Exactly solvable pieces for the spin-1/2 Heisenberg model on the bilayer ruby lattice, J = (1, 1, 1)

Spins 1/2 sit on the infinite bilayer ruby lattice. Its 2D cell has twelve sites (A1 to A12), and A4(0,1) is A4 shifted by (0,1) cells. Each cell's 30 bonds form three symmetry classes:
class 1, J₁ = 1: A1–A3, A1–A9, A2–A4, A2–A5, A3–A9, A4–A5, A6–A8, A6–A12, A7–A10, A7–A11, A8–A12, A10–A11 (in a layer, making triangles)
class 2, J₂ = 1: A1–A2, A1–A4(0,1), A2–A9(−1,0), A3–A4(1,0), A3–A5, A5–A9(0,−1), A6–A10(1,0), A6–A11, A7–A8, A7–A12(−1,0), A8–A10(0,1), A11–A12(0,−1) (in a layer, making hexagons)
class 3, J₃ = 1: A1–A8, A2–A7, A3–A6, A4–A10, A5–A11, A9–A12 (rungs, making dimers)
H = Σ J Sᵢ·Sⱼ counts each bond once, with ħ = 1. Bound the ground-state energy per site, e.

Decimal bounds are rounded outwards (lower ones down, upper ones up). Gaps and percentages come from the printed numbers.

Let cₖ be the mean of ⟨S·S⟩ over class k. The classes have 1, 1 and 1/2 bonds per site, so e = c₁ + c₂ + (1/2)c₃. An operator inequality on a small piece, averaged over its symmetry copies, constrains c₁, c₂ and c₃ in any state. Minimizing e under such constraints gives a lower bound. A piece's sites are numbered as listed, and a sum of spins shares its letter with its quantum number.

Single bonds allow −3/4 ≤ c₁, c₂, c₃ ≤ 1/4, so e ≥ −15/8, with the optimum c = (−3/4, −3/4, −3/4).

Stars.
(a) On the five-arm star {A1, A2, A3, A8, A9, A4(0,1)}, K = S₂+…+S₆ and T = S₁+K give S₁·K = (1/2)T(T+1) − (1/2)K(K+1) − 3/8, with minimum −7/4 at (K, T) = (5/2, 2) (next −5/4 at (3/2, 1), then −3/4 at (1/2, 0)). Its bonds 1–3, 1–5 (class 1), 1–2, 1–6 (class 2) and 1–4 (class 3) give 2c₁ + 2c₂ + c₃ ≥ −7/4, which the last optimum's −15/4 violates.
By (a), e = (1/2)(2c₁ + 2c₂ + c₃) ≥ −7/8, now at c = (−1/4, −1/4, −3/4).

Simplices.
(b) On the triangle {A1, A3, A9}, T = S₁+S₂+S₃ gives S₁·S₂ + S₁·S₃ + S₂·S₃ = (1/2)T(T+1) − 9/8, with minimum −3/4 at T = 1/2 (next 3/4 at 3/2). Its three bonds of class 1 give 3c₁ ≥ −3/4, which the last optimum's −3/4 just meets.
They gain nothing, as c = (−1/4, −1/4, −3/4) still satisfies the one inequality kept for these pieces.

Complete multipartite pieces.
(c) On the square {A1, A5, A2, A3} (opposite corners first), K = S₁+S₂, L = S₃+S₄ and T = K+L give K·L = (1/2)T(T+1) − (1/2)L(L+1) − (1/2)K(K+1), with minimum −2 at (K, L, T) = (1, 1, 0) (next −1 at (1, 1, 1)). Its bonds 1–4, 2–3 (class 1) and 1–3, 2–4 (class 2) give 2c₁ + 2c₂ ≥ −2, which the last optimum's −1 satisfies.
They gain nothing, as c = (−1/4, −1/4, −3/4) still satisfies all 3 inequalities kept for these pieces. The others are 2c₁ + 2c₃ ≥ −2, from equal weights on the square {A1, A6, A3, A8} (opposite corners first); and 2c₂ + 2c₃ ≥ −2, from equal weights on the square {A1, A7, A2, A8} (opposite corners first).

Pieces with weighted inner bonds.
(d) On the 6-site piece {A1, A2, A8, A4(0,1), A3, A9}, K = S₅+S₆, L = S₂+S₃+S₄+K and T = S₁+L give 2S₁·L + S₅·S₆ = T(T+1) − L(L+1) + (1/2)K(K+1) − 3/2, with minimum −13/4 at (K, L, T) = (0, 3/2, 1) and (1, 5/2, 2) (next −9/4 at (0, 1/2, 0) and (1, 3/2, 1)). Its bonds 1–5, 1–6, 5–6 (class 1), 1–2, 1–4 (class 2) and 1–3 (class 3), counted with their weights, give 5c₁ + 4c₂ + 2c₃ ≥ −13/4, which the last optimum's −15/4 violates.
The new optimum also rests on a piece of an earlier kind.
(e) On the three-arm star {A1, A2, A8, A4(0,1)}, K = S₂+S₃+S₄ and T = S₁+K give S₁·K = (1/2)T(T+1) − (1/2)K(K+1) − 3/8, with minimum −5/4 at (K, T) = (3/2, 1) (next −3/4 at (1/2, 0), then 1/4 at (1/2, 1)). Its bonds 1–2, 1–4 (class 2) and 1–3 (class 3) give 2c₂ + c₃ ≥ −5/4, which the last optimum's −5/4 just meets.
By (e) and (d), e = (1/10)(2c₂ + c₃) + (1/5)(5c₁ + 4c₂ + 2c₃) ≥ −1/8 − 13/20 = −31/40, now at c = (−3/20, −1/4, −3/4).

Trial states give upper bounds.
Point the spins in a plane, with A1 at 0°, A2 at 180°, A3 at 120°, A4 at 60°, A5 at 300°, A6 at 300°, A7 at 0°, A8 at 180°, A9 at 240°, A10 at 240°, A11 at 120°, A12 at 60°, and turn them by 240° and 120° per cell along the two axes. Then c₁ = (1/4)cos 120°, c₂ = (1/4)cos 180° and c₃ = (1/4)cos 180°, so e ≤ −1/2 = −0.5.
Put A2, A3, A8, A10, A11 and A12 down and A1, A4, A5, A6, A7 and A9 up, reversing with each step along the second axis. Then 8 of 12, 12 of 12 and 6 of 6 bonds are antiparallel, so c = (−1/12, −1/4, −1/4) and e ≤ −11/24 < −0.4583.
On each antiparallel bond, with i up and j down, now apply exp(−2iθ SˣᵢSʸⱼ), and write s = sin θ, u = cos θ. These gates commute, and a partner of spin S shortens a site's mean spin by u^(2S). Summing 2S over a site's partners gives m = 4 (A1, A4, A5, A8, A9, A10, A11, A12) and 5 (A2, A3, A6, A7). With g = uᵐ⁻¹, a gated bond's ⟨S·S⟩ is multiplied by gᵢgⱼ + s(gᵢ + gⱼ), and any other's by u^(2S) for each partner that its ends don't share:
  c₁ = (1/12)u⁶ − (1/6)u⁷ − (1/6)su³ − (1/6)su⁴
  c₂ = −(1/12)u⁶ − (1/6)u⁷ − (1/3)su³ − (1/6)su⁴
  c₃ = −(1/6)u⁶ − (1/12)u⁸ − (1/3)su³ − (1/6)su⁴
At s = 0.27, c ≈ (−0.1403, −0.3133, −0.3134) and e ≤ −0.6103.
Or isolate the squares {A1, A7, A2, A8}, {A3, A12, A6, A9} and {A4, A11, A5, A10}, repeated in every cell. Rotation-averaged ground states make all other bonds vanish. On {A1, A7, A2, A8}, the levels are those of (c). So e ≤ (−3 × 2)/12 = −1/2 = −0.5.

Each row keeps the pieces above it, except in the last column. Gaps run from the exact fractions above to the −0.6103 of the gated state, relative to its magnitude.
pieces added | inequalities kept for these pieces (the strongest for each left side) | e ≥ | gap | e ≥ from these and single bonds
single bonds | 6 | −1.8750 | 207% | −1.8750
stars | 13 | −0.8750 | 43% | −0.8750
simplices | 1 | −0.8750 | 43% | −1.3750
complete multipartite pieces | 3 | −0.8750 | 43% | −1.2500
pieces with weighted inner bonds | 11 | −0.7750 | 27% | −0.8750
The last column also rests on:
  for simplices, e = c₂ + (1/2)c₃ + (1/3)(3c₁) ≥ −3/4 − 3/8 − 1/4 = −11/8
  for complete multipartite pieces, e = (3/8)(2c₁ + 2c₂) + (1/8)(2c₁ + 2c₃) + (1/8)(2c₂ + 2c₃) ≥ −3/4 − 1/4 − 1/4 = −5/4
  for pieces with weighted inner bonds, e = (1/5)c₂ + (1/10)c₃ + (1/5)(5c₁ + 4c₂ + 2c₃) ≥ −3/20 − 3/40 − 13/20 = −7/8
Of the inequalities kept in all rows together, 21 aren't printed above, as no bound in the table needs them.

So −0.7750 ≤ e ≤ −0.6103. The gated state leaves slack 0.3100 in (e) and 0.6685 in (d). Multiplied by 1/10 and 1/5, that is 19% and 81% of the gap of 0.1647. With e ≤ −0.6103, single bonds and the lettered inequalities force −0.250 ≤ c₁ ≤ 0.015; c₂ ≤ 0.015.

Varying J₃ alone also uses:
  2c₂ ≥ −1, from equal weights on the two-arm star {A1, A2, A4(0,1)}
  5c₁ + 4c₂ ≥ −11/4, from weights 2 (1–2, 1–3, 1–4, 1–5) and 1 (4–5) on the 5-site piece {A1, A2, A4(0,1), A3, A9}
The bound is then a broken line:
J₃ | optimal c | e ≥
0 to 1 | (−3/20, −1/2, −1/4) | −13/20 − (1/8)J₃
1 to 2 | (−3/20, −1/4, −3/4) | −2/5 − (3/8)J₃